Three strictly correlated electrons in a dot of 16 squares

In the continuous plane, the density ρ is constant on unit squares, listed with their lowest corners: A (0,0) 0.3, B (1,0) 0.2, C (2,0) 0.1, D (3,0) 0.1, E (4,0) 0.2, F (1,1) 0.1, G (2,1) 0.1, H (3,1) 0.25, J (0,2) 0.1, K (1,2) 0.15, L (2,2) 0.25, M (3,2) 0.35, P (0,3) 0.15, Q (1,3) 0.3, R (3,3) 0.25, Y (4,3) 0.1. Pairs at distance d repel with w = 1/d. V is the least mean repulsion of any plan, a joint distribution of the 3 positions with density ρ.

Bounds on V are rounded outwards (lower ones down, upper ones up). Gaps come from the printed numbers.

With ∫rρ = (7.2, 6.05) and ∫r²ρ = 39.20, the mean d² of a pair is at most (39.20 − 88.44/3) = 9.72, which would need a fixed centre of mass. As w is falling and convex in d², V ≥ 0.962.

A plan on cell centres becomes a continuous one, with the same distances, when all particles slide together across their cells. This one gives V ≤ 1.115:
probability | cells | d² | repulsion, rounded
0.2 | AEL | 16, 8, 8 | 0.250 + 0.354 + 0.354 = 0.958
0.05 | AHQ | 10, 10, 8 | 0.316 + 0.316 + 0.354 = 0.986
0.05 | AMQ | 13, 10, 5 | 0.277 + 0.316 + 0.447 = 1.040
0.2 | BMQ | 8, 9, 5 | 0.354 + 0.333 + 0.447 = 1.134
0.1 | CMP | 5, 13, 10 | 0.447 + 0.277 + 0.316 = 1.040
0.05 | DKR | 8, 9, 5 | 0.354 + 0.333 + 0.447 = 1.134
0.05 | DLP | 5, 18, 5 | 0.447 + 0.236 + 0.447 = 1.130
0.1 | FHR | 4, 8, 4 | 0.500 + 0.354 + 0.500 = 1.354
0.1 | GJR | 5, 5, 10 | 0.447 + 0.447 + 0.316 = 1.210
0.1 | HKY | 5, 5, 10 | 0.447 + 0.447 + 0.316 = 1.210

For a lower bound, take any plan and round each coordinate up or down at random, independently and without bias, to a mesh of spacing h. That adds a variance of h²/6 on average, so if w″ ≤ κ the repulsion rises by at most κh²/6 for each pair and axis, or κh² in all. Lowering 1/d to (3c² − d²)/(2c³) for d < c makes κ = 2/c³. Whatever the plan, each cell's weight goes equally to its corners, giving node occupations m. So for any potential u on the nodes, the rounded plan costs at least the mesh bound, Σmu + min(repulsion − Σu), minimized over all their configurations. For h = 1 and c = 2.9, with an optimal u rounded:
y = 0, x = 0, 1, 2, 3, 4, 5: m = 0.075, 0.125, 0.075, 0.05, 0.075, 0.05; u = 0.023, 0.132, 0.161, 0.161, 0.115, 0
y = 1, x = 0, 1, 2, 3, 4, 5: m = 0.075, 0.15, 0.125, 0.1375, 0.1375, 0.05; u = 0.103, 0.249, 0.335, 0.324, 0.212, 0.081
y = 2, x = 0, 1, 2, 3, 4: m = 0.025, 0.0875, 0.15, 0.2375, 0.15; u = 0.138, 0.29, 0.398, 0.383, 0.264
y = 3, x = 0, 1, 2, 3, 4, 5: m = 0.0625, 0.175, 0.175, 0.2125, 0.175, 0.025; u = 0.116, 0.264, 0.345, 0.337, 0.235, 0.076
y = 4, x = 0, 1, 2, 3, 4, 5: m = 0.0375, 0.1125, 0.075, 0.0625, 0.0875, 0.025; u = 0.036, 0.142, 0.198, 0.198, 0.127, 0.01
Rounded down, Σmu is 0.7151 and the minimum is 0.2659, with particles at (1, 0), (3, 3) and (3, 3).

Finer meshes, with upper bounds from sliding plans across cells of side h (the best of which stands for V in gap/V), give
h | nodes | c | mesh bound | κh², rounded up | V ≥ | V ≤ | gap/V | time
1 | 29 | 2.9 | 0.981 | 0.083 | 0.898 | 1.115 | 20% | 0.03 s
1/2 | 89 | 2.6 | 1.027 | 0.029 | 0.998 | 1.074 | 7.1% | 0.2 s
1/3 | 181 | 2.4 | 1.043 | 0.017 | 1.026 | 1.068 | 3.9% | 0.9 s
1/4 | 305 | 2.4 | 1.0446 | 0.0091 | 1.0355 | 1.0651 | 2.8% | 4 s

Averages over the finest plan (uncertified):
one electron in | the others' centre | nearest neighbour
A, around (0.5, 0.5) | (3.1, 2.4) | 2.9
B, around (1.5, 0.5) | (2.5, 2.9) | 2.7
C, around (2.5, 0.5) | (2.2, 3.0) | 2.5
D, around (3.5, 0.5) | (2.5, 2.8) | 2.6
E, around (4.5, 0.5) | (1.9, 2.3) | 2.8
F, around (1.5, 1.5) | (3.5, 2.1) | 2.4
G, around (2.5, 1.5) | (2.2, 2.9) | 2.3
H, around (3.5, 1.5) | (1.6, 2.2) | 2.3
J, around (0.5, 2.5) | (3.4, 1.8) | 2.7
K, around (1.5, 2.5) | (3.4, 2.0) | 2.4
L, around (2.5, 2.5) | (2.5, 1.4) | 2.4
M, around (3.5, 2.5) | (1.6, 1.9) | 2.4
P, around (0.5, 3.5) | (3.1, 1.7) | 2.8
Q, around (1.5, 3.5) | (2.5, 1.3) | 2.5
R, around (3.5, 3.5) | (2.3, 1.5) | 2.4
Y, around (4.5, 3.5) | (1.8, 1.5) | 2.6